One electron on the bare nuclei of formaldehyde

The 4 nuclei of CH₂O are fixed by this idealized Z-matrix, in bohr and degrees:
C1
O2 C1 2.3
H3 C1 2.1 O2 122
H4 C1 2.1 O2 122 H3 180
One nonrelativistic electron in ℝ³ has H = −½Δ − Σ Zᵢ/rᵢ in atomic units. We enclose the deepest levels of this ion, CH₂O¹⁵⁺.

Bounds are rounded outwards (lower ones down, upper ones up). Percentages come from the printed numbers.

Near a nucleus Z, the other 3 attract by Φ + U₁ + U₂ + …, where the multipole Uₗ has the angular mean square (Mₗrˡ)²/(2l+1), so M₁ is the field. Its 1s level should be near e = −Z²/2 − Φ. Distances are shown rounded, but all sums use them unrounded.
C1: Φ = 8/2.3 + 2×1/2.1 ≈ 4.431, so e ≈ −22.431. The fields, 1.5 from O2, 0.23 from H3 and 0.23 from H4, combine to M₁ = 1.27; M₂ = 0.654 and M₃ = 0.338.
O2: Φ = 6/2.3 + 2×1/3.85 ≈ 3.128, so e ≈ −35.128. The fields, 1.1 from C1, 0.067 from H3 and 0.067 from H4, combine to M₁ = 1.25; M₂ = 0.517 and M₃ = 0.218.

Cutting space into disjoint balls and their exterior, with Neumann conditions, lowers every level. For a nucleus alone in a ball of radius d, the slopes of hydrogen's regular s and p solutions at Zd give floors, in units of Z²: O (d = 1.1) has its first two levels above −0.501×64 and −0.151×64; C (d = 0.9) has its first two levels above −0.504×36 and −0.183×36; H (d = 0.6) has no level under −2.557. In O2's ball the others attract by at most Σ Z/(distance − 1.1) ≈ 6/1.2 + 2×1/2.75, which rounds up to 5.8. The exterior's potential is harmonic, so it is lowest on some ball's surface. For each ball, here are that attraction, the floors under its first two levels, and the floor under the potential on its surface.
ball | others | first | second | surface
C1 | 7.4 | −25.6 | −14.0 | −14.1
O2 | 5.8 | −37.9 | −15.5 | −13.1
H3 (the worst H) | 6.8 | −9.4 | – | −8.5
So at most 2 levels lie under ρ = −15.5, set by O2's second level, and the ground energy is at least −37.9, against −128 for the united atom.

With that count, Temple's lower bound lies about σ²/(−15.5 − e) under the energy of a trial function with variance σ². A plain 1s has σ² ≈ M₁²/Z² + 9M₂²/2Z⁴ + 45M₃²/Z⁶. The factor 1 + Σ Uₗ(1/(lZ²) + r/((l+1)Z)), over l ≤ L, cancels those multipoles and gains about 9M₁²/4Z⁴ + 15M₂²/2Z⁶ + 525M₃²/8Z⁸.
C1: σ² ≈ 1.27²/36 + 0.654²/288 + 0.338²/1037 ≈ 0.046, and with every remainder bounded it is at most 0.048, costing 0.048/6.93 = 0.0069. Polarizing gains 0.0028 + 6.9×10⁻⁵ + 4.5×10⁻⁶, and leaves σ² ≤ 0.0023, 0.00032, 0.00015 for L = 1, 2, 3.
O2: σ² ≈ 1.25²/64 + 0.517²/910 + 0.218²/5825 ≈ 0.025, and with every remainder bounded it is at most 0.025, costing 0.025/19.6 = 0.0013. Polarizing gains 0.00086 + 7.6×10⁻⁶ + 1.9×10⁻⁷, and leaves σ² ≤ 0.00037, 1.9×10⁻⁵, 7.3×10⁻⁶ for L = 1, 2, 3.

Lehmann's method treats the 2 functions together: if (H−λ)(H−ρ) is negative on the span of m of them, m levels lie between λ and ρ. Terms between sites are bounded by Cauchy–Schwarz. This and Ritz's upper bounds take 0.1 s of interval arithmetic. The table has each level's enclosure without polarization, its widths before rounding as L grows, and the best enclosure.
level | near | L=0 | widths at L=1, 2, 3 | best | width/Φ
1 | O2 | [−35.1296, −35.1282] | 2×10⁻⁵, 9×10⁻⁷, 3×10⁻⁷ | [−35.1291117, −35.1291112] | 2×10⁻⁵%
2 | C1 | [−22.4375, −22.4306] | 0.0003, 4×10⁻⁵, 2×10⁻⁵ | [−22.43359, −22.43355] | 0.0009%

To more digits C1's e is in [−22.4306419, −22.4306418], so level 2 lies between 0.00290 and 0.00295 below it. The balls' −37.9 was 7.9% too low.